Ground-space overlaps and the gap of a qutrit chain with a matrix-product ground state

On an infinite chain with the states |0⟩, |1⟩, |2⟩, Ω has amplitudes ⋯A(s₁)A(s₂)⋯, where
A(0) = [[1,1], [−1,1]]
A(1) = [[1,1], [1,1]]
A(2) = [[0,2], [2,−1]]
In H = Σhᵢ, each h projects 2 adjacent sites on the kernel of their density matrix in Ω. Bound the bulk gap Δ.

All bounds are rounded outwards (lower ones down, upper ones up). Percentages come from the printed bounds.

The entries of A(s₁)A(s₂) give the 2-site states that occur in Ω:
(1,1): 2|01⟩ + 2|02⟩ + 2|11⟩ + 2|12⟩ − 2|20⟩ + 2|21⟩ + 4|22⟩
(1,2): 2|00⟩ + 2|01⟩ + |02⟩ + 2|10⟩ + 2|11⟩ + |12⟩ + 2|20⟩ + 2|21⟩ − 2|22⟩
(2,1): −2|00⟩ + 2|02⟩ + 2|11⟩ + 2|12⟩ + 3|20⟩ + |21⟩ − 2|22⟩
(2,2): −3|02⟩ + 2|10⟩ + 2|11⟩ + |12⟩ + |20⟩ + |21⟩ + 5|22⟩
They span 4 of 9 dimensions. Products of length 2 span all 2×2 matrices and 3 sites have exactly 4 zero-energy states. So on any longer stretch those differ only by their end indices, and Ω is the infinite chain's only one.

Lower bounds. Let εₘ be the least nonzero level of m consecutive terms with open ends. Terms more than 1 apart commute, so their products are ≥ 0, and ‖h‖ ≤ 1. Squaring the block and adding its translates, as Knabe did, then gives Δ ≥ (mεₘ − 1)/(m − 1), which no length below makes positive. A semidefinite program also finds a γ for which H² − γH splits into positive m-term pieces and positive distant products, so Δ ≥ γ.
m | largest matrix | εₘ ≥ | unknowns in the program | γ | seconds
2 | 27 | 0.0754 | 15 | fails (≈ −0.25) | 0.02
3 | 81 | 0.0790 | 276 | 0.0188 | 0.1
4 | 243 | 0.0648 | 3003 | 0.0217 | 11
5 | 729 | 0.0560 | – | not run | 0.7

The transfer map E(X) = ΣA(s)XA(s)ᵀ is [[2,2,2,6], [0,2,4,0], [0,4,2,0], [6,−2,−2,3]] on X₁₁,X₁₂,X₂₁,X₂₂. From (x + 2)(x − 6)(x² − 5x − 30) = 0 its top eigenvalue is λ = (5 + √145)/2, with left eigenvector L = [[1,−0.06887], [−0.06887,1.087]] and right R = diag(1, 1.087). The next in modulus is 6, so the correlation length is 2.85.

Inner products of n-site ground states are entries of Eⁿ:
E²: [[40,4,4,30], [0,20,16,0], [0,16,20,0], [30,−6,−6,45]]
E³: [[260,44,44,330], [0,104,112,0], [0,112,104,0], [330,−66,−66,315]]
E⁴: [[2500,124,124,2550], [0,656,640,0], [0,640,656,0], [2550,−366,−366,2925]]
E⁵: [[20300,644,644,22650], [0,3872,3904,0], [0,3904,3872,0], [22650,−2946,−2946,24075]]
They fix δ = ‖G_XY G_YZ − G_XYZ‖, where G projects on the zero-energy states of adjacent stretches X, Y, Z. Following Fannes, Nachtergaele and Werner, cover the chain by blocks XY of m terms, s = |X| = |Z| sites apart. Each is at least εₘ(1 − G), and those projectors add up to an operator with gap at least 1 − 2δ. Averaging over the s placements gives Δ ≥ (s/m)εₘ(1 − 2δ):
2+1+2 sites: δ ≤ 0.893, no bound
2+2+2 sites: δ ≤ 0.422, Δ ≥ (2/3)·0.0790·0.156 ≥ 0.00821
3+2+3 sites: δ ≤ 0.474, Δ ≥ (3/4)·0.0648·0.052 ≥ 0.00252
3+3+3 sites: δ ≤ 0.364, Δ ≥ (3/5)·0.0560·0.272 ≥ 0.00913
Nachtergaele's martingale method instead sorts an excitation by the leftmost site Z at which it leaves the ground space. If YZ has n sites and m terms, X is infinite and δ√n < 1, then Δ ≥ εₘ(1 − δ√n)²/m:
∞+2+1 sites: δ ≤ 0.384, δ√3 ≤ 0.666, Δ ≥ 0.0754·0.334²/2 ≥ 0.00420
∞+3+1 sites: δ ≤ 0.309, δ√4 ≤ 0.618, Δ ≥ 0.0790·0.382²/3 ≥ 0.00384
∞+4+1 sites: δ ≤ 0.19, δ√5 ≤ 0.425, Δ ≥ 0.0648·0.575²/4 ≥ 0.00535
∞+5+1 sites: δ ≤ 0.141, δ√6 ≤ 0.346, Δ ≥ 0.0560·0.654²/5 ≥ 0.00479

One site has density matrix [[0.234,0.109,−0.0750], [0.109,0.219,0.159], [−0.0750,0.159,0.547]]. A single mode Σₓe^(ikx)(Oₓ − ⟨O⟩)Ω is orthogonal to Ω, so Δ is at most its energy f/S, where f and S are the Fourier sums over all x of ⟨O₀†HOₓ⟩ and of the connected Cₓ = ⟨O₀†Oₓ⟩. Cₓ and S come from unrounded values:
O | ⟨O⟩ | C₀, C₁, C₂ | f | k | S | Δ ≤
|0⟩⟨0| | 0.234 | 0.179, 0.000301, 0.0000527 | 0.1487 − 0.007671 cos k | 0 | 0.1803 | 0.783
|0⟩⟨1| | 0.109 | 0.207, 0.0136, 0.00564 | 0.1439 + 0.03837 cos k | π | 0.1887 | 0.560
|0⟩⟨2| | −0.0750 | 0.542, 0.00314, 0.0420 | 0.347 + 0.0671 cos k | π | 0.620 | 0.452
|1⟩⟨0| | 0.109 | 0.222, 0.0136, 0.00564 | 0.3009 + 0.02605 cos k | 0 | 0.2865 | 1.15
|1⟩⟨1| | 0.219 | 0.171, 0.0548, 0.0395 | 0.1965 + 0.007125 cos k | 0 | 0.5460 | 0.373
|1⟩⟨2| | 0.159 | 0.522, 0.0309, 0.0258 | 0.809 − 0.0532 cos k | 0 | 0.753 | 1.01
|2⟩⟨0| | −0.0750 | 0.228, 0.00314, 0.0420 | 0.1295 − 0.003756 cos k | 0 | 0.4363 | 0.289
|2⟩⟨1| | 0.159 | 0.194, 0.0309, 0.0258 | 0.2033 − 0.02389 cos k | 0 | 0.4247 | 0.423
|2⟩⟨2| | 0.547 | 0.248, 0.0591, 0.0448 | 0.1976 − 0.01176 cos k | 0 | 0.6624 | 0.281
Optimizing a plane wave of one tensor that replaces the A's on 1, 2, 3, 4, 5 sites (8, 24, 72, 216, 648 parameters, 3 s) gives Δ ≤ 0.0248, 0.0242, 0.0240, 0.0240, 0.0239 at k = 0.

So 0.0217 ≤ Δ ≤ 0.0239, a width of 9.2% of the upper bound. Overlapping blocks reach 38% of the upper bound, and the martingale method 22%.